4 to 22 fermions held together by a power-law potential

N identical fermions move in the three-dimensional continuum at zero total momentum, with H = Σpᵢ²/2m + Σv(rᵢⱼ) over all pairs and v(r) = r⁴. Units are ħ = m = 1. They have two spin states. Bound the bottom E of the spectrum when these hold 3 + 1, 4 + 2, 10 + 10 or 18 + 4 particles.

Bounds are rounded outwards (lower ones down, upper ones up), with each boson energy in the summary rounded up. Gaps come from the printed numbers.

Pairs. At zero total momentum H is the sum over pairs of ap² + v with a = 2/N (Hall–Post), so an even pair is above that operator's lowest even level, and an odd pair above its lowest odd one. Even pairs outnumber odd ones by at most Σ(column − row) over the Young diagram whose columns are the spin populations.
Stars. H is also half the sum, over each choice of a central particle, of the others moving independently around it in ap² + v with a = 1/(N − 1) (Lévy-Leblond). They must fill its levels by Pauli's rule. Let Fₙ be the sum of the lowest n states; labels such as 1p count the levels within a partial wave. A spin state with n particles then contributes [(N − n)Fₙ + nFₙ₋₁]/2.
Upper bounds come from determinants of oscillator orbitals, the lowest being exp(−r²/2s), filled in the order x, y, z, xx, xy, xz, yy, …. With Q quanta, their internal kinetic energy is (Q + (3/2)(N − 1))/2s, and their potential energy is a sum of Talmi integrals Iₖ, the means of v in the densities r²ᵏ exp(−r²/2s). As v is convex in r², any tangent α + λr² lies below it, and that solvable problem bounds E from the same side (envelope theory).

N = 3 + 1. At a = 1/2 the even and odd levels are at least 2.393 and 4.478. The diagram gives −2, so at least 4 of the 6 pairs are odd, and E ≥ 2 × 2.393 + 4 × 4.478 ≥ 22.69. At a = 1/3 the lowest states are at or above 1.826 (1s) and 3.417 (1p ×3), so E ≥ 0.5 F₃ + 1.5 F₂ + 1.5 F₁ = 0.5 × 8.660 + 1.5 × 5.243 + 1.5 × 1.826 ≥ 14.93. The determinant has Q = 2 and ⟨H⟩ = 3.25/s + 2I₀ + 4I₁. At s = 0.212, I₀, I₁, … ≈ 0.674160, 1.57304, so ⟨H⟩ ≈ 15.3302 + 7.6405 and E ≤ 22.98. The tangent at r = 1.03 has α ≈ −1.126 and λ ≈ 2.122, so E ≥ 6α + 6.5√(8λ) ≥ 20.02.

N = 4 + 2. At a = 1/3 the even and odd levels are at least 1.826 and 3.417. The diagram gives −5, so at least 10 of the 15 pairs are odd, and E ≥ 5 × 1.826 + 10 × 3.417 ≥ 43.30. At a = 1/5 the lowest states are at or above 1.299 (1s) and 2.431 (1p ×3), so E ≥ F₄ + 2 F₃ + 2 F₂ + F₁ = 1 × 8.592 + 2 × 6.161 + 2 × 3.730 + 1 × 1.299 ≥ 29.67. The determinant has Q = 4 and ⟨H⟩ = 5.75/s + (17/4)I₀ + (19/2)I₁ + (5/4)I₂. At s = 0.182, I₀, I₁, … ≈ 0.49686, 1.1593, 2.0868, so ⟨H⟩ ≈ 31.593 + 15.734 and E ≤ 47.33. The tangent at r = 0.98 has α ≈ −0.9224 and λ ≈ 1.921, so E ≥ 15α + 11.5√(12λ) ≥ 41.37.

N = 10 + 10. At a = 1/10 the even and odd levels are at least 0.818 and 1.531. The diagram gives −80, so at least 135 of the 190 pairs are odd, and E ≥ 55 × 0.818 + 135 × 1.531 ≥ 251.6. At a = 1/19 the lowest states are at or above 0.533 (1s), 0.998 (1p ×3), 1.522 (1d ×5) and 1.635 (2s), so E ≥ 10 F₁₀ + 10 F₉ = 10 × 12.772 + 10 × 11.137 ≥ 239.0. The determinant has Q = 30 and ⟨H⟩ = 29.25/s + (1945/64)I₀ + (1725/16)I₁ − (705/32)I₂ + (945/16)I₃ + (945/64)I₄. At s = 0.111, I₀, I₁, … ≈ 0.1848, 0.4312, 0.7762, 1.220, 1.762, so ⟨H⟩ ≈ 263.5 + 133.1 and E ≤ 396.6. The tangent at r = 0.882 has α ≈ −0.6052 and λ ≈ 1.556, so E ≥ 190α + 58.5√(40λ) ≥ 346.5.

N = 18 + 4. At a = 1/11 the even and odd levels are at least 0.768 and 1.437. The diagram gives −155, so at least 193 of the 231 pairs are odd, and E ≥ 38 × 0.768 + 193 × 1.437 ≥ 306.5. At a = 1/21 the lowest states are at or above 0.499 (1s), 0.933 (1p ×3), 1.424 (1d ×5), 1.529 (2s), 1.960 (1f ×7) and 2.106 (2p ×3), so E ≥ 2 F₁₈ + 9 F₁₇ + 9 F₄ + 2 F₃ = 2 × 27.773 + 9 × 25.667 + 9 × 3.298 + 2 × 2.365 ≥ 320.9. The determinant has Q = 42 and ⟨H⟩ = 36.75/s + (679/32)I₀ + (10021/64)I₁ − (247/2)I₂ + (7371/32)I₃ − (4147/32)I₄ + (4861/64)I₅. At s = 0.102, I₀, I₁, … ≈ 0.15606, 0.36414, 0.65545, 1.0300, 1.4878, 2.0288, so ⟨H⟩ ≈ 360.29 + 177.92 and E ≤ 538.3. The tangent at r = 0.907 has α ≈ −0.67675 and λ ≈ 1.6453, so E ≥ 231α + 73.5√(44λ) ≥ 469.0.

Summary. The first bound puts every pair in the even level. The gap is between the best lower bound and the upper one, relative to the trial state's kinetic energy.
N | no Pauli rule | parity | stars | envelope | upper bound | gap
3 + 1 | 14.35 | 22.69 | 14.93 | 20.02 | 22.98 | 1.9% (parity)
4 + 2 | 27.39 | 43.30 | 29.67 | 41.37 | 47.33 | 13% (parity)
10 + 10 | 155.4 | 251.6 | 239.0 | 346.5 | 396.6 | 19% (envelope)
18 + 4 | 177.4 | 306.5 | 320.9 | 469.0 | 538.3 | 19% (envelope)
Subtracting the energy of a Gaussian state of as many bosons proves that antisymmetry costs at least 22.69 − 14.55 = 8.14 for N = 4, 43.30 − 27.75 = 15.55 for N = 6, 346.5 − 157.5 = 189.0 for N = 20 and 469.0 − 179.7 = 289.3 for N = 22.